Heat-bath dynamics of sequences of 5 letters with forbidden neighbours

Each site of an infinite chain holds one of a, b, c, d, e. There may be no string ae, bb, be, cc, cd, dc, dd, ea, eb or ee. All allowed configurations have equal weight. At rate 1 each site is redrawn given all the others. Bound the generator's gap Δ in equilibrium.

All bounds are rounded outwards (lower ones down, upper ones up). The percentage width comes from the printed bounds, as does the factor after “at least”, which is rounded down.

Minus the generator is H = Σhᵢ, with projectors hᵢ = 1 − (conditional average over site i). In each context, with a dot for that site, the odds of a:b:c:d:e are
1:1:1:1:0 in a·a
1:0:1:1:0 in a·b b·a b·b
1:1:0:0:0 in a·c a·d c·a d·a
0:0:1:1:0 in a·e b·e e·a e·b e·e
1:1:0:0:1 in c·c c·d d·c d·d
Elsewhere its value is forced.
The moves connect all fillings of 4 or more sites, so only constants are invariant.

H² is H plus anticommutators, and only nearby ones can be negative. They obey {hᵢ,hⱼ} ≥ −c(hᵢ + hⱼ), with c the largest canonical correlation below 1 between the two sites, given the rest. The leading cases, one for each nonzero value:
context | joint weights | c²
a··a | [[1,1,1,1,0], [1,0,1,1,0], [1,1,0,0,0], [1,1,0,0,0], [0,0,0,0,0]] | 144x² − 57x + 1 = 0, x = (19 + 3√33)/96
a··b | [[1,0,1,1,0], [1,0,1,1,0], [1,0,0,0,0], [1,0,0,0,0], [0,0,0,0,0]] | 1/3
a··c | [[1,1,0,0,0], [1,0,0,0,0], [1,1,0,0,1], [1,1,0,0,1], [0,0,0,0,0]] | 72x² − 19x + 1 = 0, x = (19 + √73)/144
b··b | [[1,0,1,1,0], [0,0,0,0,0], [1,0,0,0,0], [1,0,0,0,0], [0,0,0,0,0]] | 4/9
b··c | [[1,1,0,0,0], [0,0,0,0,0], [1,1,0,0,1], [1,1,0,0,1], [0,0,0,0,0]] | 1/9
c··c | [[1,1,0,0,0], [1,0,0,0,0], [0,0,0,0,0], [0,0,0,0,0], [0,0,0,0,0]] | 1²/(2·1·2·1) = 1/4
So c ≤ 2/3: H² ≥ (1 − 2c)H has coefficient −1/3 and fails.

The transfer matrix on a, b, c, d, e is [[1,1,1,1,0], [1,0,1,1,0], [1,1,0,0,1], [1,1,0,0,1], [0,0,1,1,0]]. From x(x⁴ − x³ − 7x² + 2) = 0 its top eigenvalue is 3.155, with eigenvector (1, 0.7593, 0.6978, 0.6978, 0.4424). Unrounded, these give P(aa) = 0.115, P(ab) = 0.0876, P(ac) = 0.0805, P(ad) = 0.0805, P(ba) = 0.0876, P(bc) = 0.0612, P(bd) = 0.0612, P(ca) = 0.0805, P(cb) = 0.0612, P(ce) = 0.0356, P(da) = 0.0805, P(db) = 0.0612, P(de) = 0.0356, P(ec) = 0.0356, P(ed) = 0.0356, which add up to 1 before rounding.

Upper bounds. A test function Σₓe^(ikx)uₓ gives Δ ≤ f/S, its Dirichlet form over its variance, per site. Below, [w] is 1 where the string w occurs and 0 elsewhere. For u = [c] − [e] at k = π, f sums probability × rate × |change|² over one direction of each move that contributes: (e→a) 0.0713 × 1/3 × 1; (e→b) 0.0713 × 1/3 × 1; a(c→a)a 0.0366 × 1/4 × 1; a(c→a)b 0.0278 × 1/3 × 1; a(c→b)a 0.0366 × 1/4 × 1; a(d→c)a 0.0366 × 1/4 × 1; a(d→c)b 0.0278 × 1/3 × 1; a(d→c)e 0.0162 × 1/2 × 1; b(c→a)a 0.0278 × 1/3 × 1; b(c→a)b 0.0211 × 1/3 × 1; b(d→c)a 0.0278 × 1/3 × 1; b(d→c)b 0.0211 × 1/3 × 1; b(d→c)e 0.0123 × 1/2 × 1; e(d→c) 0.0356 × 1/2 × 1. S is the Fourier sum of the covariances at all distances, and both come from unrounded values. The best few distinct bounds from each length of string, with k the best multiple of π/2 or π/3 for each u:
u | mean | covariance at distance 0, 1, … | k | S | f | Δ ≤
[c] | 0.177 | 0.146, −0.0314, 0.0220 | π | 0.34030 | 0.11058 | 0.325
[a] − [c] | 0.187 | 0.507, −0.0806, 0.0628 | π | 1.01 | 0.357 | 0.354
[b] − [c] | 0.0326 | 0.386, −0.123, 0.0769 | π | 1.0802 | 0.25487 | 0.236
[c] − [e] | 0.106 | 0.237, −0.0825, 0.0565 | π | 0.740 | 0.158 | 0.214
[ac] | 0.0805 | 0.0741, −0.00649, 0.00160 | π | 0.0980 | 0.0906 | 0.925
[ce] | 0.0356 | 0.0344, −0.00127, 0.00231 | π | 0.0494 | 0.0416 | 0.843
Optimizing u on 2, 3, 4 sites (10, 32, 101 parameters, 0.07 s) gives Δ ≤ 0.0703, 0.0662, 0.0656 at k = π.

Lower bounds. Let εₘ be the least nonzero level of m consecutive terms with the worst fixed boundary. Terms more than 1 apart commute, so their products are ≥ 0, and ‖h‖ ≤ 1. Squaring the block and adding its translates, as Knabe did, then gives Δ ≥ (mεₘ − 1)/(m − 1), which no length below makes positive. Gosset and Mozgunov's weights j(m + 1 − j) on the terms give (35/32)(ε₅ − 1/7) at m = 5. A semidefinite program also finds a γ for which H² − γH splits into positive m-term pieces and positive distant products, so Δ ≥ γ.
m | largest matrix | εₘ ≥ | that boundary | Gosset–Mozgunov | unknowns in the program | γ | seconds
2 | 11 | 1/3 | b…b | none | 36 | fails (≈ −0.24) | 0.06
3 | 37 | 0.2491 | a…a | none | 463 | fails (≈ −0.010) | 0.3
4 | 112 | 0.1750 | a…a | none | 4870 | 0.0308 | 30
5 | 363 | 0.1447 | a…a | 0.00201 | – | not run | 0.5

So 0.0308 ≤ Δ ≤ 0.0656, a width of 53% of the upper bound. The level ε₅ exceeds Δ by a factor of at least 2.2.